A two-electron GaSb quantum dot in a magnetic field

Two electrons move in a continuous plane with ħω₀ = 0.5 meV of parabolic confinement and a perpendicular field of 0.1 T. GaSb is modelled by one band with m* = 0.041, dielectric constant 15.7 and |g*| = 9, taking 1 hartree = 27211.4 meV and μ_B = 0.057884 meV/T as exact. Is the ground state a singlet or a triplet?

Bounds on ε, on energies and on the fields at which levels change order are rounded outwards (lower ones down, upper ones up). Percentages come from the printed bounds.

In meV, ½ħω_c = 0.057884 × 0.1/0.041 = 0.141180, ħω = √(0.5² + 0.141180²) = 0.519550, and the effective hartree is 27211.4 × 0.041/15.7² = 4.52622. So the relative motion is p² + r²/4 + λ/r with λ = √(4.52622/0.519550) = 2.95158. If λ/r raises its lowest level of angular momentum m by ε, the energy is 0.519550(2 + m + ε) − 0.141180m, less 9 × 0.057884 × 0.1 = 0.052096 for the triplets of odd m. Only m ≥ 0 can win.

In the free state, Bazley gives ε ≥ min(λ/⟨r⟩, 2), and first order ε ≤ λ⟨r⟩/(2m + 1). The tangent 1/r ≥ 3/2a − r²/2a³ leaves an oscillator.
m | ⟨r⟩ | Bazley | a | tangent | first order
0 | √(π/2) | 2.000 | 2 | 2.2137 + 1(√0.2621 − 1), so 1.725 | 3.700
1 | (3/2)√(π/2) | 1.570 | 2.3 | 1.9249 + 2(√0.5148 − 1), so 1.359 | 1.850
2 | (15/8)√(π/2) | 1.256 | 2.7 | 1.6398 + 3(√0.7001 − 1), so 1.149 | 1.388

Now let f be that state times n powers of r. Rayleigh–Ritz gives upper bounds, and the inner projection λ/r ≥ λ|g⟩⟨g|r|g⟩⁻¹⟨g|, on the functions g = (free Hamiltonian − energy)f, gives lower ones.
m | at λ = 0 | simple bounds | n = 8
0 | 1.039 | [2.078, 2.962] | [2.22944, 2.22945]
1 | 1.365 | [2.181, 2.327] | [2.20862, 2.20863]
2 | 1.796 | [2.448, 2.517] | [2.47171, 2.47172]
The tangent at a = 3 puts m = 3 above 2.647 even with the Zeeman term, and rises by about 0.32 for each further m. So the ground state is the m = 1 triplet, with the m = 0 singlet 0.02081 to 0.02083 meV higher. Of the listed m, the simple bounds would leave m = 0 and 1 open.

The first five m have these energies at other fields, where a higher m may lie lower.
B (T) | ħω | λ | m = 0 | m = 1 | m = 2 | m = 3 | m = 4
0 | √(0.25 + 0²) = 0.5000 | 3.009 | [2.161, 2.162] | [2.325, 2.326] | [2.662, 2.663] | [3.065, 3.066] | [3.501, 3.502]
0.025 | √(0.25 + 0.03530²) = 0.5012 | 3.005 | [2.165, 2.166] | [2.282, 2.283] | [2.597, 2.598] | [2.954, 2.955] | [3.368, 3.369]
0.05 | √(0.25 + 0.07059²) = 0.5050 | 2.994 | [2.178, 2.179] | [2.248, 2.249] | [2.544, 2.545] | [2.855, 2.856] | [3.251, 3.252]
0.15 | √(0.25 + 0.2118²) = 0.5430 | 2.887 | [2.310, 2.311] | [2.203, 2.204] | [2.440, 2.441] | [2.592, 2.593] | [2.934, 2.935]
0.2 | √(0.25 + 0.2824²) = 0.5742 | 2.808 | [2.417, 2.418] | [2.227, 2.228] | [2.444, 2.445] | [2.527, 2.528] | [2.854, 2.855]
0.3 | √(0.25 + 0.42354²) = 0.65528 | 2.628 | [2.690, 2.691] | [2.344, 2.345] | [2.538, 2.539] | [2.500, 2.501] | [2.813, 2.814]

These selected pairs of levels provably change order:
m | n | between (T) | width/upper end | time
0 and 1 | 2 | 0.070 and 0.167 | 58% | 0.31 s
0 and 1 | 3 | 0.08822 and 0.08834 | 0.14% | 0.20 s
0 and 1 | 4 | 0.08826 and 0.08827 | 0.011% | 0.18 s
1 and 3 | 8 | 0.44559 and 0.44560 | 0.0022% | 0.24 s